Frustrating spins 1 on a doubly bridged pair of tetrahedra

All 8 sites have spin s = 1. H = Σ J Sᵢ·Sⱼ over 14 bonds:
J = 1 on 1–2, 2–3, 2–4, 3–6, 4–5, 5–7, 5–8, 6–7, 6–8
J = x on 1–3, 1–4, 3–4, 5–6, 7–8
As x rises from 0, bound the first point x* at which the ground state's total spin changes.

Bounds are rounded outwards (lower ones down, upper ones up), and the intercepts and slopes of the states' lines are rounded up. Percentages come from the printed bounds.

Write H = A + xB. For x ≤ 0, Lieb–Mattis applies to the sublattices {1,3,4,7,8} and {2,5,6}, of spins 5×1 = 5 and 3×1 = 3, so S = 2. Let E be the lowest energy with S = 2, and F that of the other 8 sectors. Certified diagonalization (<0.1 s) gives, at x = 0:
S | multiplets | energy ≥ | slope ⟨B⟩ ≤
0 | 91 | −9.939 | 1.574
1 | 232 | −10.890 | 3.036
2 | 280 | −11.699 | 4.709
3 | 238 | −9.803 | 4.737
4 | 154 | −7.250 | 4.738
5 | 76 | −4.093 | 4.768
The 3 sectors left out have energy ≥ −0.320.

Split B into solvable pieces, with S(…) summing spins:
  0.5 S(1,3,4)² ≥ 0
  S₅·S₆ ≥ −1×(1 + 1) = −2
  S₇·S₈ ≥ −1×(1 + 1) = −2
Subtract the squares' s(s+1) terms, 1.5×2 = 3. So B ≥ −2 − 2 − 3 = −7. By Weyl, F ≥ −10.89 − 7x while E's state at x = 0 gives E ≤ −11.698 + 4.709x, so x* ≥ 0.808/11.709 ≥ 0.0690.

E and F are concave, so they lie above their chords and below their states' lines ⟨A⟩ + x⟨B⟩. The spin holds while one of E's lines is under F's chords, and has changed once one of F's lines is under E's chords. A coarse scan first finds the spin changed at x = 0.5, so start there.
x = 0.5: E ≥ −9.467 with line −11.489 + 4.046x, and F ≥ −9.761 (S = 1) with line −10.633 + 1.747x.
  −11.489 + 4.046x minus F's chord is −0.599 at 0 and 0.295 at 0.5, so x* ≥ 0.5×0.599/0.894 ≥ 0.335.
  −10.633 + 1.747x minus E's chord is 1.066 at 0 and −0.2925 at 0.5, so x* ≤ 0.5×1.066/1.3585 ≤ 0.393.
x = 0.35: E ≥ −10.1 with line −11.628 + 4.369x, and F ≥ −10.04 (S = 1) with line −10.735 + 1.988x.
  [0, 0.35] is safe: at worst, at 0.35, −10.098 < −10.040.
  −11.628 + 4.369x minus F's chord is −0.05885 at 0.35 and 0.3175 at 0.5, so x* ≥ 0.35 + 0.15×0.05885/0.37635 ≥ 0.3734.
  −10.735 + 1.988x minus E's chord is 0.0608 at 0.35 and −0.274 at 0.5, so x* ≤ 0.35 + 0.15×0.0608/0.3348 ≤ 0.3773.
x = 0.38: E ≥ −9.9691 with line −11.6094 + 4.3168x, and F ≥ −9.9812 (S = 1) with line −10.7168 + 1.936x.
  −11.6094 + 4.3168x minus F's chord is −0.05852 at 0.35 and 0.012184 at 0.38, so x* ≥ 0.35 + 0.03×0.05852/0.070704 ≥ 0.3748.
  −10.7168 + 1.936x minus E's chord is 0.0608 at 0.35 and −0.01202 at 0.38, so x* ≤ 0.35 + 0.03×0.0608/0.07282 ≤ 0.3751.

So 0.3748 ≤ x* ≤ 0.3751. The width is 0.080% of the lower end, and Weyl's bound reached 18% of that end. To first order in x, S = 1 would cross at (−10.89 + 11.699)/(4.709 − 3.036) ≈ 0.484. Classical spins start to cant near 0.333. Further diagonalization finds a ground state with S = 1 at x = 0.376 and 0.5; S = 0 at x = 1, 1.5 and 2; S = 1 at x = 3, 5 and 10.